Zero-range trimers of two identical ⁸⁸Sr bosons and one ¹³³Cs atom

Two identical ⁸⁸Sr bosons and one ¹³³Cs atom are at rest in the continuum, with orbital angular momentum L = 0. Units are such that ħ²/2m = 1 and 88/133. The ⁸⁸Sr–¹³³Cs and ⁸⁸Sr–⁸⁸Sr pairs have zero-range s-wave forces, which act only while the third particle's wave number q is below Λ = 1. The scattering length is a₁ = −50, −200, −1000, ∞, 5000, 100 or 10 for the first, with a₂ = ∞. Enclose the trimers' energies E = −B.

Bounds and ranges are rounded outwards (lower ends down, upper ends up), with λ and each entry of Schur's maximum rounded up. Percentage excesses and successive ratios come from the printed bounds.

Counting levels. Below the dimer threshold, the number of levels under −B equals the number of eigenvalues above 1 of the Skorniakov–Ter-Martirosian kernel K(q, q′) on 0 < q < Λ (Birman–Schwinger). With k = ħ²/2m, a pair ij and its spectator l have kinetic energy κp² + νq², where κ = kᵢ + kⱼ and ν = kₗ + kᵢkⱼ/κ, and d(q) is the pair's inverse scattering amplitude. Passing a particle k from a pair κ to a pair κ′ contributes w/(π sin φ) times the Legendre function Q₀(z) = artanh(1/z), where sin φ = k/√(κκ′) and w counts the exchanges:
⁸⁸Sr–¹³³Cs has κ = 221/133 and ν ≈ 1.398, so d₁(q) = √(0.8414q² + 0.6018B) − 1/a₁;
⁸⁸Sr–⁸⁸Sr has κ = 2 and ν ≈ 1.162, so d₂(q) = √(0.5808q² + (1/2)B) − 1/a₂;
w = 1 and sin φ ≈ 0.3982 give K₁₁ ≈ 0.7994 Q₀[((221/133)q² + (221/133)q′² + B)/((176/133)qq′)]/√(d₁(q) d₁(q′));
w = √2 and sin φ ≈ 0.5485 give K₁₂ ≈ 0.8206 Q₀[(2q² + (221/133)q′² + B)/(2qq′)]/√(d₁(q) d₂(q′)).
K is symmetric, and its other blocks vanish. These decimals are rounded, and everything is calculated from the unrounded κ, ν and sin φ.

Scale invariance. At B = 1/a = 0 and without the cut-off, each block multiplies q^(is − 1/2) by 2w sinh(φs)/[s sin 2φ cosh(πs/2)], with q measured in units of √κ. At s = 0 these form the matrix [1.1212, 1.7903; 1.7903, 0], whose top eigenvalue is at most λ = 2.437. It falls to 1 at s₀ ∈ [1.01338, 1.01339], so when every a is infinite there is an Efimov tower, with energy ratios tending to exp(2π/s₀) ≈ 493. Since Q₀ is positive and falls as B grows, Schur's test rules out levels below −B if d(q) ≥ λq√(ν/κ) for all q < Λ. Take a₁ = 100, where the threshold is at B ≈ 0.0001662. The worst q is Λ, so B ≤ max of κ(λΛ√(ν/κ) + 1/a)² − νΛ², that is of 6.99 and 5.74.

Sharper tests. A trace of K² or K⁴ below 1 also excludes levels. For two-sided bounds, K is interpolated at n Gauss points on each of about 5 panels (more at shallower depths). Analyticity bounds the error in the Hilbert–Schmidt norm by a δ ∝ 3⁻ⁿ, and no eigenvalue moves by more. For the lowest level:
test | B ≥ | B ≤ | its excess over the best lower bound | time
Schur's test | – | 6.99 | 11281% | <0.01 s
tr K² < 1 | – | 0.103 | 68% | 0.05 s
tr K⁴ < 1 | – | 0.0666 | 8.4% | 0.05 s
n = 7, δ ≈ 0.085 | 0.038 | 0.096 | 56% | 0.07 s
n = 10, δ ≈ 0.0031 | 0.0604 | 0.0625 | 1.8% | 0.07 s
n = 14, δ ≈ 3.9×10⁻⁵ | 0.061406 | 0.061433 | 0.022% | 0.1 s
n = 19, δ ≈ 1.6×10⁻⁷ | 0.06141936 | 0.06141960 | 0.00039% | 0.1 s
At that level K's largest eigenvalues in size are about 1.000, −0.536, 0.194, −0.107 and 0.037; all but the 1 are slack in the traces. The leading eigenvector is 65% ⁸⁸Sr–¹³³Cs and 35% ⁸⁸Sr–⁸⁸Sr. As the depth below threshold shrinks, the three highest eigenvalues rise (uncertified; the trace runs over all, unrounded):
depth | first | second | third | tr K²
6 | 0.0483 | 0.00022 | 1.3×10⁻⁶ | 0.003007
0.6 | 0.4011 | 0.0243 | 0.00166 | 0.2080
0.06 | 1.005 | 0.1966 | 0.0381 | 1.353
0.006 | 1.484 | 0.5058 | 0.1582 | 3.193
0.0006 | 1.837 | 0.8549 | 0.3475 | 5.405
6×10⁻⁶ | 2.390 | 1.355 | 0.6444 | 9.729
6×10⁻⁸ | 2.578 | 1.453 | 0.6986 | 11.07

The spectrum, with n = 19 (14 for the last column) and up to five levels. Depths are measured from the threshold.
a₁ | threshold B | depths of the levels | any other is shallower than
−50 | 0 | [0.04972, 0.04973] | 1×10⁻⁹
−200 | 0 | [0.05540, 0.05541]; [4.041×10⁻⁵, 4.042×10⁻⁵] | 1×10⁻⁹
−1000 | 0 | [0.05697, 0.05698]; [9.607×10⁻⁵, 9.608×10⁻⁵] | 1×10⁻⁹
∞ | 0 | [0.057368, 0.057369]; [0.00011389, 0.00011390]; [2.3107×10⁻⁷, 2.3109×10⁻⁷] | 1×10⁻⁹
5000 | 6.647×10⁻⁸ | [0.05744, 0.05745]; [0.0001175, 0.0001176]; [3.676×10⁻⁷, 3.677×10⁻⁷] | 1×10⁻⁹
100 | 0.0001662 | [0.06125, 0.06126]; [0.0002245, 0.0002246] | 2×10⁻⁸
10 | 0.01662 | [0.08858, 0.08859] | 2×10⁻⁶
At a = ∞ successive ratios lie in [503.6, 503.8] and [492.8, 493.0], against the limit of about 493.